Boundary terms in a cluster bound for the attractive Hubbard model on a chain with four-rings and four sites per cell at n = 1

Spin-½ electrons move on an infinite one-dimensional lattice with sites A, B, C and D in each cell. Each cell's bonds, with the far end's cell offset in brackets, are of two types:
  α: A–C
  β: B–C, C–D, C–B(1), C–D(1)
Coordination numbers are 1 for A, 2 for B and D, and 5 for C.

  H = −Σ_bonds t T_ij + Σ_sites (U/2) q_i²,

with T_ij = Σ_σ (c†_iσ c_jσ + h.c.) and q_i = n_i − 1. Here t = 1 and U = −6. There is n = 1 electron per site, and e is the ground-state energy per site.

Take the cluster A0 B0 C0 B1 C1 D1, with sites numbered 1 to 6 in that order. Sites are named by position, so B1 is site B of cell 1. Which equalities between the means of equivalent operators raise its lower bound on e most, once the weights of H's own terms are optimized?

Bounds are rounded outwards (lower ones down, upper ones up). Gaps and percentages come from the printed numbers.

Averaging a ground state over the lattice's symmetries keeps its energy and gives equivalent terms equal means. The equivalent sites are B ~ D. So if a cluster operator h has the same total coefficient, for each type of term, as one cell of H, then 4e = ⟨h⟩, which is at least the lowest level λ of h over all sectors of particle number and Sᶻ. Particle–hole symmetry makes a chemical potential unnecessary. A cluster's means refer to the lowest state of h, or to a mixture if there are several. The cluster has the bonds α 13, β 23 34 36 45 56. Equal weights give
  h = −T_13 − 0.8(T_23 + T_34 + T_36 + T_45 + T_56) − 3 q_1² − 2(q_2² + q_4² + q_6²) − 1.5(q_3² + q_5²),
and e ≥ −3.5897. The largest sector has 400 states. Some of the means that should agree are (uncertified)
  q_2² 0.916, q_4² 0.869, q_6² 0.869;
  q_3² 0.768, q_5² 0.830;
  T_23 0.825, T_34 0.556, T_36 0.556, T_45 0.901, T_56 0.901.
The optimized weights round to
  h = −T_13 − 0.64 T_23 − 2.35(T_34 + T_36)/2 − 1.01(T_45 + T_56)/2 − 3 q_1² − 0.57 q_2² − 5.43(q_4² + q_6²)/2 − 3.25 q_3² + 0.25 q_5².
With 0, 1, 2, … electrons the lowest levels are about −12.00, −12.47, −13.75, −14.073, −14.077, −14.073, −14.077, −14.073, −14.077, −14.073, −13.75, −12.47, −12.00. The proved minimum gives e ≥ −14.0774/4 ≥ −3.5194.

Upper bounds come from trial states. Uncorrelated sites, filled at random so as to minimize just the on-site terms, have energy −3. A BCS state (on-site pair amplitudes up to 0.47) gives e ≤ −3.3826. Matrix-product states of bond dimension 16, 40 and 100 give e ≤ −3.4172, −3.4267 and −3.4286. A gap is the distance from a lower bound to −3.4286, relative to the energy −3 + 3.4286 = 0.4286 gained over the uncorrelated sites.

If operators F and G are equivalent in the lattice, a multiple of F − G may be added to h, and the best one forces ⟨F⟩ = ⟨G⟩. We write P_ij = c†_i↑ c†_i↓ c_j↓ c_j↑ + h.c., X_ij = Σ_σ (c†_iσ c_jσ + h.c.)(n_i,−σ − ½), Y_ij = Σ_σ (c†_iσ c_jσ + h.c.)(n_i,−σ − n_j,−σ)² and R_kij = c†_k↑ c†_k↓ (c_i↓ c_j↑ + c_j↓ c_i↑) + h.c. For the five types of operator whose means disagree most, among simple ones on up to three orbitals, imposing just the most violated relation gives
  R_346 − R_546, with mean 0.131: e ≥ −3.5164;
  q_5 T_46 − q_3 T_46, with mean 0.131: e ≥ −3.5168;
  P_56 − P_23, with mean 0.102: e ≥ −3.5181;
  q_2 q_3 − q_5 q_6, with mean 0.098: e ≥ −3.5188;
  Y_56 − Y_23, with mean 0.074: e ≥ −3.5143.
Each step below makes such trials and keeps the best, reoptimizing all coefficients. An arrow is a translation, and ~ another symmetry.
step | F | G | their sites | ⟨F⟩, ⟨G⟩ before | both after | lower bound | its rise as a share of the starting gap
1 | Y_56 | Y_23 | C1 D1 ~ B0 C0 | 0.666, 0.592 | 0.610 | −3.5143 | 5.6%
2 | Y_45 | Y_36 | B1 C1 ~ C0 D1 | 0.648, 0.600 | 0.617 | −3.5124 | 2.1%
3 | P_56 | P_23 | C1 D1 ~ B0 C0 | 0.371, 0.284 | 0.361 | −3.5118 | 0.7%
4 | X_61 | X_21 | D1 A0 ~ B0 A0 | −0.033, −0.070 | −0.045 | −3.5092 | 2.9%
5 | q_3 q_6 | q_5 q_6 | C0 D1 ~ C1 D1 | −0.302, −0.361 | −0.418 | −3.5090 | 0.2%
6 | P_45 | P_36 | B1 C1 ~ C0 D1 | 0.364, 0.317 | 0.334 | −3.5087 | 0.3%
7 | q_1 q_4 | q_1 q_2 | A0 B1 ~ A0 B0 | 0.524, 0.394 | 0.220 | −3.5086 | 0.1%
8 | Y_36 | Y_23 | C0 D1 ~ B0 C0 | 0.621, 0.609 | 0.615 | −3.5083 | 0.3%
9 | R_346 | R_546 | C0 B1 D1 ~ C1 B1 D1 | 0.084, 0.064 | 0.073 | −3.5081 | 0.2%
10 | R_314 | R_312 | C0 A0 B1 ~ C0 A0 B0 | 0.122, 0.106 | 0.116 | −3.5080 | 0.1%
11 | q_3 q_4 | q_4 q_5 | C0 B1 ~ B1 C1 | −0.346, −0.366 | −0.349 | −3.5080 | 0%
12 | P_12 | P_14 | A0 B0 ~ A0 B1 | 0.277, 0.264 | 0.279 | −3.5079 | 0.1%

At step 4 the largest mismatch, 0.084 between q_2 q_3 and q_4 q_5, would have gained 0.0005, against 0.0026 for the one kept.

Optimizing the weights of H's terms imposes 7 relations and gives −3.5194. Whole families, with S_i the spin at i and S_ij = ½ c†_i σ c_j + h.c. (σ being the Pauli matrices), add to that:
family | more relations | lower bound | share of that gap closed
+ Y_ij | 4 | −3.5120 | 8.1%
+ R_kij | 8 | −3.5163 | 3.4%
+ X_ij | 8 | −3.5165 | 3.2%
+ q_k² S_i·S_j | 22 | −3.5166 | 3.1%
+ q_k² T_ij | 14 | −3.5168 | 2.9%
+ q_k T_ij | 8 | −3.5168 | 2.9%
+ P_ij | 6 | −3.5172 | 2.4%
+ q_i² q_j² | 6 | −3.5175 | 2.1%
+ S_k·S_ij | 8 | −3.5177 | 1.9%
+ S_i·S_j | 6 | −3.5180 | 1.5%
+ q_i q_j | 6 | −3.5185 | 1.0%
+ the families on up to two orbitals together | 36 | −3.5066 | 14%
+ the families on up to three orbitals together | 96 | −3.5029 | 18%
The first eight families' largest mismatches at the optimized weights are Y_45 0.666 against Y_23 0.592; R_346 0.093 against R_546 −0.038; X_41 −0.038 against X_21 −0.072; q_4² S_3·S_6 −0.039 against q_4² S_5·S_6 −0.042; q_2² T_13 0.615 against q_4² T_13 0.592; q_5 T_46 0.041 against q_3 T_46 −0.090; P_56 0.426 against P_23 0.324; q_4² q_5² 0.733 against q_2² q_3² 0.726.
The last row took 16 s from a warm start, and the twelve chosen relations reach 70% of its gain over their starting point.

The gap 0.0743 of the best bound splits among the terms of H by the difference of their uncertified means:
term | coefficient per site | mean in the bound | in the best trial state | part of the gap
q_i² on A | −0.75 | 0.94919 | 0.94188 | 0.0055
q_i² on B and D | −1.5 | 0.87834 | 0.91140 | −0.0496
q_i² on C | −0.75 | 0.79585 | 0.80266 | −0.0051
T_ij on α bonds | −0.25 | 0.62762 | 0.69776 | −0.0175
T_ij on β bonds | −1 | 0.71965 | 0.57867 | 0.1410

Result: −3.5029 ≤ e ≤ −3.4286, a gap of 17%. The lower bound comes from adding the families on up to three orbitals together, by a separate certificate that is not shown. The best mean-field energy found, −3.3826, is too high by 0.0460 to 0.1203.